Glauber dynamics of a lattice gas on the stack of kagome layers

Every site of the stack of kagome layers (each site has 4 in-plane bonds and 2 interlayer bonds) has a particle (●) or none (○). A configuration's weight has a factor 0 per in-plane bond with both ends occupied, 1/3 per interlayer bond with both ends occupied and 1/4 per particle. At rate 1 each site is redrawn given the rest. Bound the generator's least nonzero decay rate Δ, for all large periodic systems whose sides are multiples of 6 cells.

All bounds and ranges are rounded outwards (lower limits down, upper ones up). The percentage width comes from the printed bounds.

Dobrushin's bound. A one-site difference between two coupled copies heals at rate 1. It spreads to a neighbour no faster than its influence, the total variation by which it changes that neighbour's law. So Δ ≥ 1 − Σ influence. Throughout, outside neighbours are treated as independent, even if shared or adjacent, which only adds cases. A site's law, as one neighbour (the partner) changes, with one row for each value of its odds:
other neighbours | odds ●:○ without the partner | P(●) if the partner is ●, ○ | influence
in-plane bond:
in-plane ●●●, interlayer ●● | 0:1 | 0, 0 | 0
in-plane ○○○, interlayer ●● | 1:36 | 0, 1/37 | 1/37
in-plane ○○○, interlayer ●○ | 1:12 | 0, 1/13 | 1/13
in-plane ○○○, interlayer ○○ | 1:4 | 0, 1/5 | 1/5
interlayer bond:
in-plane ●●●●, interlayer ● | 0:1 | 0, 0 | 0
in-plane ○○○○, interlayer ● | 1:12 | 1/37, 1/13 | 24/481
in-plane ○○○○, interlayer ○ | 1:4 | 1/13, 1/5 | 8/65
Here 1 − (4·1/5 + 2·8/65) is −3/65, so it fails.

Pairs. Minus the generator is a sum H of projectors hₓ = 1 − (conditional average over site x), which commute unless adjacent, so H² ≥ H + Σ{h,h′} over bonds. Also {h,h′} ≥ −c(h + h′), with c the two sites' maximal correlation given the rest. The largest distinct values:
bond | their odds without each other | joint weights | c²
in-plane | 1:4, 1:4 | [[0,1], [1,4]] | 1²/(1·5·1·5) = 1/25
interlayer | 1:4, 1:4 | [[1,12], [12,48]] | 96²/(13·60·13·60) = 64/4225
So the largest c on each bond equals the largest influence, and this gains nothing on Dobrushin.

The coefficient of h may depend on the other sites, which h leaves alone. An exact check shows {h,h′} + ah + a′h′ ≥ 0 with these a, listed by the site's odds without its partner, for partner ●, ○ (a dash where h vanishes):
interlayer bond: 1:12 → 0.423, 0.039; 1:4 → 0.607, 0.077
in-plane bond: 1:36 → –, 0.028; 1:12 → –, 0.077; 1:4 → –, 0.201
Over its bonds, a site's a add up to 2·0.423 + 4·0.028 = 0.958 amid in-plane ○○○○, interlayer ●●; 0.039 + 0.607 + 4·0.077 = 0.954 amid in-plane ○○○○, interlayer ●○; 2·0.077 + 4·0.201 = 0.958 amid in-plane ○○○○, interlayer ○○. The largest possible sum is 0.958, so Δ ≥ 0.042.

Clusters. A semidefinite program shares the products in H² among the bonds and the connected sets of k sites, so that each set's Σb{h,h′} + Σah is ≥ 0 for every boundary. Then Δ ≥ 1 − Σa, summed over the sets that contain a site.
k | shapes | boundary cases | Δ ≥ (each a constant) | Δ ≥ (each a depends on the neighbours) | unknowns in the latter | seconds
2 | 2 | 14 | fails (≈ −0.046) | 0.0468 | 7 | 0.03
3 | 4 | 118 | 0.367 | 0.412 | 42 | 0.1
4 | 11 | 914 | 0.394 | 0.431 | 157 | 1
Without the positive products of non-neighbours, k = 4 gives 0.409.

Upper bound. Δ ≤ ⟨H²⟩/⟨H⟩ for any test function. Take Σεₓuₓ, with u = 1, 0 on ●, ○ and ε having phases in multiples of π/3 whose differences have mean cosine −1/2 on in-plane bonds and −1 on interlayer bonds (averaging over the pattern's symmetric images gives every such bond that mean). With dₓ = hₓuₓ, the ratio is 1 + 2Σ_bonds Re(ε*ε′)⟨dd′⟩/Σ_sites |ε|²⟨d²⟩. Each average lies between its extremes over all boundary conditions of a surrounding patch:
patch | ⟨d²⟩ | ⟨dd′⟩ in-plane | ⟨dd′⟩ interlayer | Δ ≤
12 sites (0.04 s) | 0.063 to 0.161 | 0.0074 to 0.0267 | 0.0036 to 0.0178 | 0.864
14 sites (0.06 s) | 0.063 to 0.158 | 0.0074 to 0.0267 | 0.0036 to 0.0178 | 0.861
20 sites (1 s) | 0.063 to 0.128 | 0.0074 to 0.0251 | 0.0036 to 0.0172 | 0.829
Per cell, the last is 1 + (−6·0.0074 − 6·0.0036)/(3·0.128). So 0.431 ≤ Δ ≤ 0.829, a width of 48% of the upper bound.